Certified correlations of a spin-½ Heisenberg branched chain with four sites and one pendant spin per cell

Each cell n ∈ ℤ has spins aₙ, bₙ, cₙ and dₙ of length ½ (ħ = 1), and

H = Σₙ [aₙ·bₙ − 0.75 (aₙ·aₙ₊₁ + bₙ·cₙ) + cₙ·dₙ].

Bound the mean of O = aₙ·bₙ, averaged over n, in every ground state, and then other correlations.

Bounds, including those on probabilities, are rounded outwards (lower ones down, upper ones up). Widths and probabilities come from the printed bounds.

The spectrum of O runs from −0.75 to 0.25. A matrix-product state of bond dimension χ = 48 has energy at most U = −1.5881 per cell. A ground state of H is a trial state for H + tΣₙO, so if that operator's energy is at least L(t), then t⟨O⟩ ≥ L(t) − U.

For t = 2, that operator is the sum of the translates of

K = 3 a₁·b₁ − 0.75 a₁·a₂ − 0.75 b₁·c₁ + c₁·d₁.

The sectors of K begin at −3.056 for total spin ½, −2.052 for 3/2 and 0.625 for 5/2. So ⟨O⟩ ≥ (−3.056 + 1.5881)/2 ≥ −0.734.

For t = −0.5, take

K = 0.5 a₁·b₁ − 0.75 a₁·a₂ − 0.75 b₁·c₁ + c₁·d₁.

The sectors of K begin at −1.290 for total spin ½, −0.899 for 3/2 and 0 for 5/2. So ⟨O⟩ ≤ (−1.290 + 1.5881)/(−0.5) ≤ −0.596.

Averaged over translations, any state's density matrix on the consecutive sites a₁, b₁, c₁, d₁, a₂, b₂, c₂, d₂, a₃, b₃, c₃ (written a₁…c₃) has equal marginals on its first and last seven spins. Minimizing the energy over all such matrices, at round values of t picked with hindsight from the optimization below, gives:

t | L(t) | ⟨O⟩
−0.5 | −1.267 | ≤ −0.642
−0.2 | −1.4589 | ≤ −0.646
−0.1 | −1.5261 | ≤ −0.620
0.2 | −1.7334 | ≥ −0.727
0.5 | −1.947 | ≥ −0.718
1 | −2.308 | ≥ −0.720

With t optimized for each side, and shown rounded, the interval closes as follows. Each row rests on separate certificates, which are not printed. Widths are fractions of the operator's spectral range.

best cluster tried of each length, by L(0) | L(0) | best t (lower, upper) | ⟨O⟩ | width | time
a₁…a₂ | −1.619 | 1.84, −0.61 | −0.734 to −0.599 | 14% | 0.03 s
a₁…b₂ | −1.619 | 1.8, −0.61 | −0.734 to −0.599 | 14% | 0.05 s
a₁…c₂ | −1.619 | 1.8, −0.613 | −0.734 to −0.600 | 13% | 0.06 s
a₁…d₂ | −1.619 | 1.8, −0.613 | −0.734 to −0.600 | 13% | 0.09 s
a₁…a₃ | −1.5946 | 0.53, −0.3069 | −0.717 to −0.650 | 6.7% | 0.2 s
a₁…b₃ | −1.5944 | 0.52, −0.304 | −0.717 to −0.650 | 6.7% | 0.4 s
a₁…c₃ | −1.5944 | 0.52, −0.30 | −0.717 to −0.650 | 6.7% | 2 s

Without any U, a₁…c₃ allows −0.75 to 0.25; with U = −0.87499 (χ = 1), −0.75 to 0.136; with U = −1.518 (χ = 2), −0.75 to −0.524; with U = −1.563 (χ = 4), −0.740 to −0.593.

The same method bounds other means. The last two columns, from the density matrix that gives L(0) and from the trial state, are uncertified.

operator | spectral range | proved on a₁…c₃ | width | at L(0) | trial state
aₙ·bₙ | 1 | −0.717 to −0.650 | 6.7% | −0.688 | −0.696
aₙ·aₙ₊₁ | 1 | 0.084 to 0.164 | 8.0% | 0.126 | 0.107
bₙ·cₙ | 1 | 0.071 to 0.143 | 7.2% | 0.109 | 0.108
cₙ·dₙ | 1 | −0.743 to −0.713 | 3.0% | −0.731 | −0.731
dₙ·aₙ₊₁ | 1 | −0.019 to 0.077 | 9.6% | 0.031 | 0.025
aₙ·cₙ | 1 | −0.168 to −0.071 | 9.7% | −0.119 | −0.119
bₙ·dₙ | 1 | −0.179 to −0.078 | 10% | −0.128 | −0.127
cₙ·aₙ₊₁ | 1 | −0.087 to 0.013 | 10% | −0.035 | −0.029
dₙ·bₙ₊₁ | 1 | −0.081 to 0.024 | 11% | −0.027 | −0.022

These averages over n have consequences. The spins aₙ and bₙ are entangled for at least some n, as −0.65 < −0.25, the limit for separable states, and form a singlet with mean probability 90.0 to 96.7%. The spins cₙ and dₙ are entangled for at least some n, as −0.713 < −0.25, and form a singlet with mean probability 96.3 to 99.3%. The signs of ⟨dₙ·aₙ₊₁⟩, ⟨cₙ·aₙ₊₁⟩ and ⟨dₙ·bₙ₊₁⟩ stay open.